Free energy of the Ising antiferromagnet on the bisected hexagonal lattice with two types of bond

The infinite bisected hexagonal lattice has sites A to F in each cell (x,y). With a bare letter meaning cell 0, the bonds of type 1 are the translates of A–B, A–C, A–E, A–E(0,−1), A–E(1,−1), A–F(0,−1), B–D(−1,0), C–D, D–E, D–E(1,0), D–E(1,−1) and D–F; those of type 2 are the translates of B–E, B–E(0,−1), C–E, C–E(1,−1), E–F and E–F(−1,0). Each site has a spin + or −, and δᵢⱼ is 1 for equal spins and 0 otherwise. The Boltzmann weight has a factor (3/4)^δᵢⱼ for each bond of type 1 and (1/3)^δᵢⱼ for each bond of type 2. Up to a shift of the energy's zero, that is H = −ΣJσᵢσⱼ with βJ₁ = −0.144 and βJ₂ = −0.549. Z sums these weights on a box of N sites with free boundaries. Bound p = lim (ln Z)/N, which is −βf per site.

Bounds are rounded outwards (lower ones down, upper ones up). Gaps and percentages come from the printed numbers.

Give the states +, − independent probabilities (5/9, 4/9) on A and D; (8/9, 1/9) on B, C and F; (1/134, 133/134) on E. By Gibbs–Bogoliubov, p is at least any state's entropy plus its mean log weight, here 0.41073 + 0.98848 ln(3/4) + 0.11692 ln(1/3), so p ≥ −0.0021.

Order the sites by y, then x, then letter, and write the weight as a product of one factor W per site, which depends on that site and on a few earlier ones, its shield. Summing over the last site turns its W into a number R(shield), and so on backwards, so each site multiplies Z by between min R and max R. Moving a positive factor from some sites in one W to their translates in another leaves p unchanged, and can make R more even. Each site is numbered 0, and its shield 1, 2, … is the first k of its list, but always includes those before the semicolon, with which it interacts.
A: E(1,−1), F(0,−1), E(0,−1); F(−1,0), D(−1,0), E(−1,0), E(2,−1), F(1,−1), E(3,−1)
B: A, D(−1,0), E(0,−1); F(−1,0), E(1,−1), E(−1,0), E(2,−1), F(1,−1), E(3,−1)
C: A, E(1,−1); F(−1,0), B, D(−1,0), E(−1,0), E(2,−1), F(1,−1), E(3,−1)
D: C, E(1,−1); F(−1,0), B, E(2,−1), A, D(−1,0), E(−1,0), F(1,−1)
E: D, C, B, A, F(−1,0), D(−1,0); E(−1,0), E(2,−1), E(1,−1)
F: E, D; E(2,−1), E(1,−1), F(1,−1), E(3,−1), E(−1,0), F(2,−1), E(4,−1)
Shield states are listed up to reversing all spins.

With nothing moved, only the sites that interact with site 0 matter.
A: W = (3/4)^(δ₀₁ + δ₀₂ + δ₀₃), so R(+++) = 27/64 + 1 = 91/64, R(++−) = R(+−+) = R(+−−) = 9/16 + 3/4 = 21/16.
B: W = (3/4)^(δ₀₁ + δ₀₂) · (1/3)^δ₀₃, so R(+++) = 3/16 + 1 = 19/16, R(++−) = 9/16 + 1/3 = 43/48, R(+−+) = R(+−−) = 1/4 + 3/4 = 1.
C: W = (3/4)^δ₀₁ · (1/3)^δ₀₂, so R(++) = 1/4 + 1 = 5/4, R(+−) = 3/4 + 1/3 = 13/12.
D: W = (3/4)^(δ₀₁ + δ₀₂), so R(++) = 9/16 + 1 = 25/16, R(+−) = 2×3/4 = 3/2.
E: W = (3/4)^(δ₀₁ + δ₀₄ + δ₀₆) · (1/3)^(δ₀₂ + δ₀₃ + δ₀₅). The 32 sums run from R(++−+−+) = 9/64 + 1/9 = 145/576 to R(++++++) = 1/64 + 1 = 65/64.
F: W = (3/4)^δ₀₂ · (1/3)^δ₀₁, so R(++) = 1/4 + 1 = 5/4, R(+−) = 1/3 + 3/4 = 13/12.
Hence 21/16 × 43/48 × 13/12 × 3/2 × 145/576 × 13/12 ≤ e^(6p) ≤ 91/64 × 19/16 × 5/4 × 25/16 × 65/64 × 5/4, and −0.109 ≤ p ≤ 0.239.

At k = 2, move factors from 2,3 of B to 0,2 of D; 1,2 of C to 0,1 of A; 3,4 of E to 0,1 of B; 3,6 of E to 0,2 of B; 1,2 of E to 0,1 of D; 5,6 of E to 0,2 of F and 1,2 of F to 0,1 of E.
A: W = (3/4)^(δ₀₁ + δ₀₂ + δ₀₃) · (7/6)^δ₀₁, so R(+++) = 63/128 + 1 = 191/128, R(++−) = R(+−+) = 21/32 + 3/4 = 45/32, R(+−−) = 7/8 + 9/16 = 23/16.
B: W = (3/4)^δ₀₂ · (1/3)^δ₀₃ · (7/8)^δ₂₃ · (21/20)^δ₀₂, so R(+++) = R(+−−) = 147/640 + 7/8 = 707/640, R(++−) = R(+−+) = 63/80 + 1/3 = 269/240.
C: W = (3/4)^δ₀₁ · (1/3)^δ₀₂ · (6/7)^δ₁₂, so R(++) = 3/14 + 6/7 = 15/14, R(+−) = 3/4 + 1/3 = 13/12.
D: W = (3/4)^(δ₀₁ + δ₀₂) · (8/7)^δ₀₂ · (5/4)^δ₀₁, so R(++) = 45/56 + 1 = 101/56, R(+−) = 15/16 + 6/7 = 201/112.
E: W = (3/4)^(δ₀₁ + δ₀₄ + δ₀₆ + δ₃₄) · (1/3)^(δ₀₂ + δ₀₃ + δ₀₅) · (20/21)^δ₃₆ · (4/5)^δ₁₂ · (5/6)^δ₅₆ · (14/13)^δ₀₁. The 32 sums run from R(++−−−−) = 0.1282 + 0.0298 = 0.1580 to R(+−−+−−) = 0.4808 + 0.0220 = 0.5028.
F: W = (3/4)^δ₀₂ · (1/3)^δ₀₁ · (6/5)^δ₀₂ · (13/14)^δ₁₂, so R(++) = 39/140 + 13/14 = 169/140, R(+−) = 1/3 + 9/10 = 37/30.
Hence, rounding outwards, 45/32 × 707/640 × 15/14 × 201/112 × 0.1579 × 169/140 ≤ e^(6p) ≤ 191/128 × 269/240 × 13/12 × 101/56 × 0.5029 × 37/30, and −0.094 ≤ p ≤ 0.118.

Next, arbitrary moved factors are optimized for each side separately, the lower one by a local search. The upper bound is then the Markov entropy decomposition, which replaces the entropy per site by that of a site given its shield. Gaps are relative to Δ = p + 0.1438, the gain over uniformly random states, which is 0.160 at the midpoint of the best bounds.
k | shield states | p ≥ | p ≤ | gap/Δ | time
2 | 46 | 0.004 | 0.100 | 60% | 0.2 s
3 | 52 | 0.005 | 0.063 | 36% | 0.2 s
4 | 72 | 0.008 | 0.044 | 23% | 0.2 s
5 | 112 | 0.011 | 0.036 | 16% | 0.3 s
6 | 192 | 0.011 | 0.036 | 16% | 0.4 s
7 | 384 | 0.011 | 0.028 | 11% | 1 s
8 | 768 | 0.011 | 0.026 | 9.4% | 5 s
9 | 1,536 | 0.0115 | 0.0204 | 5.6% | 28 s

The Bethe approximation, 0.0207, lies 0.19% of Δ above the best upper bound. At k = 7, the upper bound is 0.239 with nothing moved, no better with one-site factors, 0.034 with pairs, no better with triples and 0.028 with four-site factors, as with all factors.

The local distribution that attains the k = 9 upper bound has, uncertified, ⟨δᵢⱼ⟩ = 0.478 on type 1 and ⟨δᵢⱼ⟩ = 0.191 on type 2, against 0.494 and 0.117 in the product state. With the weight (1/3)^(δᵢⱼ) changed to w^(δᵢⱼ), the bounds on p are these.
w | product state ≥ | k = 7 ≥ | k = 7 ≤
1/8 | −0.050 | −0.04837 | −0.04748
1/5 | −0.038 | −0.0355 | −0.0307
1/4 | −0.026 | −0.024 | −0.013
1/3 | −0.003 | 0.011 | 0.028
2/5 | 0.022 | 0.052 | 0.068
1/2 | 0.073 | 0.1257 | 0.1321
2/3 | 0.202 | 0.2360 | 0.2385